Ground-state energy in 16 dimensions of matter with the Riesz repulsion 1/r²⁰

Identical classical particles lie in 16 dimensions at mean density 1, with the pair energy v(r) = 1/r²⁰. Bound e₀, the infimum of the energy per particle e over all periodic configurations, with any cell and any number of particles in it.

Bounds are rounded outwards (lower ones down, upper ones up). Gaps come from the printed bounds, and shares of the slack are rounded so that they add up.

The potential is a mixture of Gaussians, v = ∫ exp(−τr²) dμ with dμ = τ⁹ dτ/Γ(10). Each is positive and has a positive transform, so it contributes at least the larger of 0 and [(π/τ)⁸ − 1]/2. So split v at τ = π into the narrow part s = Γ(10, πr²)/(Γ(10) r²⁰) and the wide part w, with ŵ(k) = ∫₀^π (π/τ)⁸ exp(−π²k²/τ) dμ. Poisson summation gives
e = b + ½ Σ n s(r) + ½ Σ m ŵ(k),
where n is the mean number of partners at distance r, m ≥ 0 is the Bragg intensity at |k| > 0 (1 for each reciprocal vector of a lattice), and transforms use exp(−2πik·x). Both sums are nonnegative, as in Onsager's argument, so e₀ ≥ b = [ŵ(0) − w(0)]/2 ≈ (0.129034 − 0.025807)/2, which rounds down to 0.051613.

Crystals, with both sums taken over all shells and their tails bounded:
crystal | first two r (n) | ½ Σ n s | first two k (m) | ½ Σ m ŵ | e, at most
Barnes–Wall | 1.682 (4320), 2.06 (61440) | 0.04221 | 1.682 (4320), 2.06 (61440) | 0.00748 | 0.10131
D₁₆⁺ | 1.414 (480), 2 (61920) | 0.21570 | 1.414 (480), 2 (61920) | 0.01470 | 0.28202
D₁₆ | 1.354 (480), 1.915 (29152) | 0.52897 | 1.044 (32), 1.477 (480) | 0.03150 | 0.61209
D₁₆* | 1.044 (32), 1.477 (480) | 6.80045 | 1.354 (480), 1.915 (29152) | 0.02572 | 6.87779
ℤ¹⁶ | 1 (32), 1.414 (480) | 16.20843 | 1 (32), 1.414 (480) | 0.04886 | 16.30891

The sums can't both be small. For any radial Schwartz function g, Σ n g(r) − Σ m ĝ(k) = ĝ(0) − g(0), so g ≤ s and ĝ ≥ −ŵ give Cohn and Kumar's bound e₀ ≥ b + [ĝ(0) − g(0)]/2. One shell, the same in r and k, satisfies this identity for every cubic in x = πr² times e⁻ˣ if x² − 15x + 45 = 0 and n = m = eˣ/((1/4)x − 1). The larger root is x = 10.85, so r = 1.8588 and n = 30199. A cubic can thus gain at most (30199/2)(1.471×10⁻⁶ + 3.651×10⁻⁷), which rounds up to 0.0278. With x = πr² and y = πk², the transform takes x, x², x³ times e⁻ˣ to 8 − y, 72 − 18y + y², 720 − 270y + 30y² − y³ times e⁻ʸ. So
g = (0.0126 + 0.00303x + 0.00235x² − 0.000193x³) e⁻ˣ has
ĝ = (0.06708 + 0.00678y − 0.00344y² + 0.000193y³) e⁻ʸ.
Interval arithmetic proves both inequalities for this pair, which gains 0.02724: e₀ ≥ 0.078.

Optimized polynomials, verified in the same way. Gaps are relative to the upper bound. The shells (uncertified) are the first with a weight over 0.001 in the relaxed optimum, the cheapest n, m ≥ 0 that obey Poisson's formula to that degree. No configuration need have them.
degree | r (n) | k (m) | lower bound | gap | seconds
3 | 1.859 (3.02×10⁴) | 1.859 (3.02×10⁴) | 0.0793 | 22% | 0.07
7 | 1.778 (1.29×10⁴), 2.381 (1.07×10⁶) | 1.778 (1.29×10⁴), 2.38 (1.07×10⁶) | 0.0886 | 13% | 0.09
11 | 1.753 (9825), 2.288 (4.75×10⁵) | 1.753 (9825), 2.288 (4.75×10⁵) | 0.09178 | 9.4% | 0.1
19 | 1.741 (8620), 2.243 (3.16×10⁵) | 1.741 (8620), 2.243 (3.16×10⁵) | 0.09325 | 8.0% | 0.2
31 | 1.739 (8438), 2.235 (292789) | 1.739 (8438), 2.235 (292789) | 0.09338 | 7.8% | 0.3
So 0.09338 ≤ e₀ ≤ 0.10131.

On the Barnes–Wall crystal, the slack n (s − g)/2 or m (ŵ + ĝ)/2 of the last g is shared as 23.8% at r = 1.682, 28.1% at r = 2.06, 7.1% at r = 2.378, 10.7% at k = 1.682, 20.8% at k = 2.06, 6.2% at k = 2.378 and 3.3% farther out.

With the g of degree 31, Σ n (s − g) is at most twice the gap of 0.00793 in any configuration at least as good as the best crystal here. For r ≤ 1.4, s − g ≥ 0.00075, so a particle averages at most 22 partners there, where an ideal gas has 51.